Quantum energy of scalar vibrations on a three-dimensional net with coordination 6 and 8 at T = 1/4

The infinite net has sites A, B and C in each cell (r₁,r₂,r₃). The bonds are A–B, A–B(0,−1,0), A–C, A–C(0,0,−1), A–C(1,0,−1), A–C(0,−1,−1), B–C, B–C(1,0,0), B–C(1,1,0), B–C(1,0,−1) and their translates, where a bare letter means cell 0. Each site has one displacement u, with mass 1 on A, B and 2 on C and a pinning energy (1/2)u². Bonds have energy ½κ(u − u′)², with κ = 1 on every bond. With ħ and Boltzmann's constant 1, bound W, the excess of the quantum over the classical mean energy per mode.

Bounds are rounded outwards (lower ones down, upper ones up), and the gaps between them come from the printed numbers. The factor by which the site weights grow is rounded up to a multiple of 1/2.

W is the mean of g = T(y coth y − 1), y = 2√x, over the eigenvalues x = ω² of D, the matrix of force constants with each row divided by the mass of its site. As a sum of 2Tx/(x + ν²) over Matsubara frequencies ν, g(x) has derivatives of alternating sign. The absolute entries of D map the site weights (5, 5, 3) to (57, 57, 67/2), at most 23/2 times as much, so x ≤ 23/2, and pinning gives x ≥ 1/2.

Each of the two sites A and B has four springs to mass 2 and two springs to mass 1, so Dᵢᵢ = 7 and (D²)ᵢᵢ = 7² + 4×1/2 + 2×1 = 53.
Site C has eight springs to mass 1, so Dᵢᵢ = 9/2 and (D²)ᵢᵢ = (9/2)² + 8×1/2 = 97/4.

For k = 0, 1, …, the moments mₖ = ⟨xᵏ⟩ begin 1, 37/6, 521/12, 7945/24, 127361/48, 2110697/96, 35816945/192, 618705145/384. The means of (23/2 − x)xᵏ begin 16/3, 55/2, 673/4, 9229/8, 409303/48, 6364543/96. Those of (x − 1/2)xᵏ begin 17/3, 121/3, 928/3, 14927/6, 82639/4, 1404427/8, and with both factors 149/6, 309/2, 2139/2, 23851/3.

A Gauss, Radau or Lobatto rule replaces the spectrum by a few weighted nodes with the same moments up to order K, fixing none, one or both ends of x's range as nodes. The others are the roots of a polynomial that is orthogonal under the weight which vanishes at those ends. The rule integrates a Hermite interpolant of g, whose remainder has one sign, so rules with a node at 1/2 give lower bounds and the others upper bounds.
K = 1: Lobatto gives (16/33) g(1/2) + (17/33) g(23/2) ≈ 0.0717 + 0.7447, so W ≥ 0.816.
   Gauss gives g(37/6), so W ≤ 0.992.
K = 2: Radau gives (97/675) g(1/2) + (578/675) g(121/17) ≈ 0.021 + 0.928, so W ≥ 0.949.
   Radau gives (512/609) g(165/32) + (97/609) g(23/2) ≈ 0.745 + 0.230, so W ≤ 0.975.
K = 3: Lobatto gives 0.09027 g(1/2) + 0.8223 g(927/149) + 0.08746 g(23/2) ≈ 0.0134 + 0.8200 + 0.1264, so W ≥ 0.9598.
   Gauss, from the roots of 194x² − 2279x + 5631, gives 0.43740 g(3.5339) + 0.56260 g(8.2135) ≈ 0.3022 + 0.6656, so W ≤ 0.9678.
K = 4: Radau, from the roots of 2270x² − 29183x + 83799, gives 0.034296 g(1/2) + 0.49667 g(4.3296) + 0.46903 g(8.5263) ≈ 0.0051 + 0.3928 + 0.5675, so W ≥ 0.9654.
   Radau, from the roots of 3386x² − 36619x + 81999, gives 0.35584 g(3.1662) + 0.61480 g(7.6486) + 0.02936 g(23/2) ≈ 0.22814 + 0.69648 + 0.04244, so W ≤ 0.9671.
K = 5: Lobatto, from the roots of 96804x² − 1159039x + 3041865, gives 0.02329 g(1/2) + 0.427826 g(3.88520) + 0.53320 g(8.0878) + 0.015687 g(23/2) ≈ 0.003446 + 0.315003 + 0.624903 + 0.022677, so W ≥ 0.96602.
   Gauss, from the roots of 14358x³ − 247405x² + 1275961x − 1880022, gives 0.211403 g(2.53984) + 0.4468633 g(5.794934) + 0.3417335 g(8.896382) ≈ 0.116180 + 0.426215 + 0.424214, so W ≤ 0.96661.
K = 6: Radau, from the roots of 186014x³ − 3489105x² + 20180009x − 34835714, gives 0.0116918 g(1/2) + 0.292596 g(3.17035) + 0.420972 g(6.50234) + 0.274740 g(9.08453) ≈ 0.00173 + 0.18776 + 0.43153 + 0.34536, so W ≥ 0.96638.
   Radau, from the roots of 7643766x³ − 122819013x² + 583118309x − 785530146, gives 0.16436 g(2.3077) + 0.412099 g(5.20585) + 0.4171083 g(8.554325) + 0.006432 g(23/2) ≈ 0.084325 + 0.367207 + 0.505708 + 0.009298, so W ≤ 0.96654.

Gaps are relative to the last row's midpoint, W ≈ 0.966, and K = 9 is skipped.
K | W ≥ | W ≤ | gap/W
6 | 0.96638 | 0.96654 | 0.017%
7 | 0.966426 | 0.966484 | 0.0060%
8 | 0.966460 | 0.966477 | 0.0018%
10 | 0.9664692 | 0.9664709 | 0.00018%
11 | 0.96646966 | 0.96647026 | 6.2×10⁻⁵%
These rules and 16 exact moments took 0.1 s. The Wigner–Kirkwood series begins 37/18 − 521/135 + 908/81 − 509444/14175 ≈ −26.53, with growing terms. At K = 8, knowing only x ≤ 23 gives W ≤ 0.966480, and having no ceiling W ≤ 0.966484, which multiply the gap by 1.2 and 1.4. A floor of 0 in place of 1/2 gives W ≥ 0.966454, which multiplies it by 1.4.

The derivatives of √x and ln x alternate too, so the K = 11 rules put the zero-point energy per mode at 1.215693 ≤ ⟨ω⟩/2 ≤ 1.215705. Applied to T ln(2 sinh y), which includes the classical T ln(ω/T), they give the whole free energy per mode, 1.215552 ≤ f ≤ 1.215572.